A spin-8 Bose gas with collision energies 1, 6, 7, 0, 2, 6, 0, 5, 7: bounds for all particle numbers

N bosons of spin f = 8 share one spatial mode, so each has 17 states. With n_F the number of pairs of total spin F = 0, 2, 4, 6, 8, 10, 12, 14, 16,
H = n₀ + 6 n₂ + 7 n₄ + 2 n₈ + 6 n₁₀ + 5 n₁₄ + 7 n₁₆.
Bound the ground-state energy E_N for every N, and the energy per pair e = lim 2E_N/N².

Bounds are rounded outwards (lower ones down, upper ones up), and the certificate's constant and x_F terms down. Gaps and percentages come from the printed numbers, and pair fractions are rounded to sum to 1.

The energy per pair is linear in the fractions x_F of pairs with each F, and any condensate bounds it from above. In one Zeeman state the x_F are squared Clebsch–Gordan coefficients, and the energies are about 7 for |8⟩, 6.032 for |7⟩, 4.058 for |6⟩, 5.059 for |5⟩, 4.381 for |4⟩, 3.785 for |3⟩, 4.588 for |2⟩, 4.687 for |1⟩ and 4.426 for |0⟩. The lowest has x = (0, 0, 0, 1386/7429, 264/2185, 858/7429, 14300/114057, 1001/6417, 30576/103385). Among all superpositions of two Zeeman states, the following have the two lowest interior minima. The state √p |7⟩ + √(1 − p) |−2⟩ has at most (187/31) p² + 4.5884 (1 − p)² + 2.8022 p(1 − p), which is at most 3.290 at p = 0.408. The state √p |7⟩ + √(1 − p) |−3⟩ has at most (187/31) p² + 3.7849 (1 − p)² + 4.2844 p(1 − p), which is at most 3.298 at p = 0.297. Varying all 17 amplitudes gives e ≤ 3.203, with x ≈ (0, 0.01843, 0.06353, 0.15102, 0.10399, 0.06026, 0.24815, 0.20244, 0.15218).

For k = 1, …, 16, the rank-k multipole's square, N + 2 Σ R_k(F) n_F with the 6j symbol R_k(F) = 17{8 8 F; 8 8 k}, isn't negative. So G_k = Σ R_k(F) x_F ≥ −1/(N − 1), which tends to 0. Minimizing over the x_F under such conditions bounds e from below. Start from e ≥ 0 at x₆ = 1, and each time impose the violated one that gains most. Only the closest runners-up are named, and bounds come from the unrounded minima.
1. G₇ = (−511290 x₀ − 27807 x₂ + 214705 x₄ − 106035 x₆ − 79875 x₈ + 162565 x₁₀ − 159159 x₁₂ + 200265 x₁₄ + 16900 x₁₆)/511290 is −0.207 there. Imposing G₇ ≥ 0 gives e ≥ 1.730, at x₆ ≈ 0.654 and x₁₄ ≈ 0.346. In its place, G₆ (which was −0.10) would give 0.094, G₁ (which was −0.71) would give no gain and G₄ (which was −0.42) would give no gain.
2. G₄ = (8892 x₀ + 5421 x₂ − 217 x₄ − 3759 x₆ − 2466 x₈ + 1885 x₁₀ + 3081 x₁₂ − 2535 x₁₄ + 2704 x₁₆)/8892 is −0.375 there. Imposing G₄ ≥ 0 gives e ≥ 2.141, at x₆ ≈ 0.099, x₁₂ ≈ 0.473 and x₁₄ ≈ 0.428. In its place, G₁₃ (which was −0.13) would give 2.115, G₁₂ (which was −0.14) would give 2.074 and G₁ (which was −0.30) would give 1.996.
3. G₂ = (2280 x₀ + 1999 x₂ + 1390 x₄ + 565 x₆ − 300 x₈ − 965 x₁₀ − 1126 x₁₂ − 415 x₁₄ + 1600 x₁₆)/2280 is −0.287 there. Imposing G₂ ≥ 0 gives e ≥ 2.538, at x₄ ≈ 0.267, x₆ ≈ 0.212, x₁₂ ≈ 0.387 and x₁₄ ≈ 0.134. In its place, G₃ (which was −0.25) would give 2.404.
4. G₁ = (−72 x₀ − 69 x₂ − 62 x₄ − 51 x₆ − 36 x₈ − 17 x₁₀ + 6 x₁₂ + 33 x₁₄ + 64 x₁₆)/72 is −0.29 there. Imposing G₁ ≥ 0 gives e ≥ 2.833, at x₄ ≈ 0.1184, x₆ ≈ 0.1969, x₁₂ ≈ 0.3323, x₁₄ ≈ 0.2311 and x₁₆ ≈ 0.1213. In its place, G₆ (which was −0.17) would give 2.668.
5. G₃ = (−1596 x₀ − 1211 x₂ − 469 x₄ + 301 x₆ + 714 x₈ + 505 x₁₀ − 231 x₁₂ − 735 x₁₄ + 784 x₁₆)/1596 is −0.0926 there. Imposing G₃ ≥ 0 gives e ≥ 2.967, at x₄ ≈ 0.06370, x₆ ≈ 0.23934, x₁₀ ≈ 0.08462, x₁₂ ≈ 0.26995, x₁₄ ≈ 0.19155 and x₁₆ ≈ 0.15084. In its place, G₁₃ (which was −0.041) would give 2.849.
6. G₁₃ ≈ −x₀ + 0.3969 x₂ − 0.095 x₄ − 0.202 x₆ + 0.354 x₈ + 0.202 x₁₀ + 0.0282 x₁₂ + 0.001 x₁₄ + 5×10⁻⁶ x₁₆ is −0.0295 there. Imposing G₁₃ ≥ 0 gives e ≥ 3.049, at x₂ ≈ 0.039, x₆ ≈ 0.248, x₈ ≈ 0.014, x₁₀ ≈ 0.114, x₁₂ ≈ 0.223, x₁₄ ≈ 0.215 and x₁₆ ≈ 0.147. In its place, G₆ (which was −0.039) would give 3.015.
7. G₁₂ ≈ x₀ − 0.4939 x₂ + 0.3465 x₄ − 0.2138 x₆ − 0.008 x₈ + 0.343 x₁₀ + 0.0961 x₁₂ + 0.0055 x₁₄ + 4×10⁻⁵ x₁₆ is −0.011 there. Imposing G₁₂ ≥ 0 gives e ≥ 3.052, at x₂ ≈ 0.030, x₄ ≈ 0.020, x₆ ≈ 0.231, x₈ ≈ 0.027, x₁₀ ≈ 0.099, x₁₂ ≈ 0.235, x₁₄ ≈ 0.210 and x₁₆ ≈ 0.148.
All 16 now hold. As Σ x_F = 1,
x₀ + 6 x₂ + 7 x₄ + 2 x₈ + 6 x₁₀ + 5 x₁₄ + 7 x₁₆ ≥ 3.0524 + 8.335 G₇ + 2.354 G₄ + 2.62 G₂ + 0.6759 G₁ + 1.051 G₃ + 3.155 G₁₃ + 0.2821 G₁₂ + 5.9084 x₀,
so for every N, 3.0524 N(N − 1) − 18.473 N ≤ 2E_N ≤ 3.203 N(N − 1). This certificate is rounded.

Unrounded, the best condensate has, for k ≤ 8, G₁ ≈ 0.0032, G₂ ≈ 0.00052, G₃ ≈ 0.0070, G₄ ≈ 0.0043, G₅ ≈ 0.13, G₆ ≈ 0.023, G₇ ≈ 0.0043, G₈ ≈ 0.072. With its energy rounded up to 3.203, the excess of 0.1506 over 3.0524 comes from the certificate's terms (multiplier times value in the unrounded state), led by 3.155·0.0270 for G₁₃ (57%), 8.335·0.00435 for G₇ (24%), 2.354·0.00432 for G₄ (7%), 1.051·0.00703 for G₃ (5%) and 0.2821·0.0254 for G₁₂ (5%).

Any q of the bosons have at least the q-particle ground energy, so that energy per pair also bounds e. It can be taken for the plain H, or after subtracting the best multiples of the G_k.
q | levels | e ≥, plain | e ≥, with G_k | gap | time
2 | 9 | 0.000 | 3.052 | 17% | 3 ms
3 | 41 | 0.710 | 3.052 | 17% | 0.3 s
4 | 177 | 1.465 | 3.052 | 17% | 0.6 s
Gaps are shares of 70/17 − 3.203, the gain over the mean pair energy. So 3.052 ≤ e ≤ 3.203. With the energy capped at that upper bound, the linear program proves that the optimal condensate has x₀ ≤ 0.025 and a spin per boson, √(72 G₁), of at most 3.90.

At finite N, the bounds on E_N are:
N | ≥ (same certificate) | ≥ (linear program at this N) | ≤ (diagonalization) | ≤ (condensate)
4 | −18.7 | 0.0 | 8.8 | 19.3
5 | −15.7 | 1.1 | 18.5 | 32.1
6 | −9.7 | 7.3 | 28.2 | 48.1
8 | 11.5 | 27.0 | 66.4 | 89.7